The transverse-field Ising model on a 9-site fragment of the kagome lattice, at Γ = 1

With Pauli matrices on 9 sites, H = C − Γ Σ Xᵢ and C = Σ J ZᵢZⱼ over 11 bonds:
J = −1 on 1–2, 1–3, 2–3, 3–4, 3–5, 4–5, 4–6, 5–7, 6–8, 7–9, 8–9
Bound the lowest energy E₀.

Bounds are rounded outwards (lower ones down, upper ones up), and the values g(b) are rounded down before they are summed. Errors come from the printed bounds.

C is least, −11, in 2 configurations, such as all up. So −11 − 9×1 = −20 ≤ E₀ ≤ −11. Give each site half of its bonds' energy, of size at most ½Σ|J|. Xᵢ anticommutes with that, so E₀ ≥ −6×√(1² + 1²) − 2×√(1² + 1.5²) − √(1² + 2²) ≥ −14.327.

No off-diagonal element is positive, so E₀ ≥ min Hψ/ψ over configurations, for any ψ > 0 (Barta). Take ψ = r^(C/2) with r = 0.634. If flipping site i raises C by 2bᵢ, then Hψ/ψ = Σ g(bᵢ) with g(b) = −b/2 − 0.634ᵇ, which is at least −2.162 at b = 4, −1.755 at 3, −1.402 at 2, −1.134 at 1, −1 at 0, −1.078 at −1, −1.488 at −2, −2.425 at −3, −4.19 at −4. The worst configuration at each value of C:
C | configurations | down spins of the worst | Hψ/ψ
−11 | 2 | {} | g(4) + 2g(3) + 6g(2) ≥ −14.084
−7 | 28 | {8} | g(4) + 2g(3) + 3g(2) + 2g(0) + g(−2) ≥ −13.366
−5 | 20 | {4} | 6g(2) + g(1) + g(0) + g(−3) ≥ −12.971
−3 | 96 | {3} | 4g(2) + 2g(1) + 2g(0) + g(−4) ≥ −14.066
−1 | 100 | {4,8} | 4g(2) + g(1) + g(0) + 2g(−2) + g(−3) ≥ −13.143
1 | 100 | {3,6} | 2g(2) + g(1) + 3g(0) + g(−1) + g(−2) + g(−4) ≥ −13.694
3 | 124 | {4,7,8} | 3g(2) + g(−1) + 4g(−2) + g(−3) ≥ −13.661
5 | 30 | {3,7,8} | g(1) + 3g(0) + g(−1) + 3g(−2) + g(−4) ≥ −13.866
7 | 12 | {1,4,7,8} | 2g(0) + g(−1) + 5g(−2) + g(−3) ≥ −12.943
So Barta's bound is E₀ ≥ −14.084.

The eigenvector certifies −13.04390 ≤ E₀ ≤ −13.04389. It has mean X ≈ 0.48, and weight ≈ 0.57 on the 2 minima of C. Optimized Barta and Rayleigh bounds, with sizes counted after symmetry, and errors from that upper end relative to the 2.04389 that it gains below −11:
  log ψ ∝ C (1 parameter): −14.079 (51%) and −12.628 (20%)
  a weight per bond (7 parameters): −13.888 (41%) and −12.669 (18%)
  + ZᵢZⱼ at distance 2 (12 parameters): −13.407 (18%) and −12.953 (4.4%)
  + all ZᵢZⱼ (17 parameters): −13.248 (10%) and −12.998 (2.2%)
  + any function of each bᵢ (20 parameters): −13.184 (6.9%) and −13.021 (1.1%)
Minimizing ⟨H⟩ subject only to ⟨O†O⟩ ≥ 0 needs no enumeration. It gives −13.351 (15%; 56 moments) with O spanned by 1 and single Paulis, −13.351 (15%; 109 moments) with bond ZZ too and −13.080 (1.8%; 562 moments, 0.2 s) with all bond strings.

The two simple lower bounds at other fields, each retuned:
Γ | anticommutation ≥ | r | Barta ≥ | E₀ ≤
0.25 | −11.25 | 0.43 | −11.33 | −11.12
3 | −29.29 | 0.8425 | −28.88 | −28.01
10 | −90.73 | 0.9505 | −90.55 | −90.28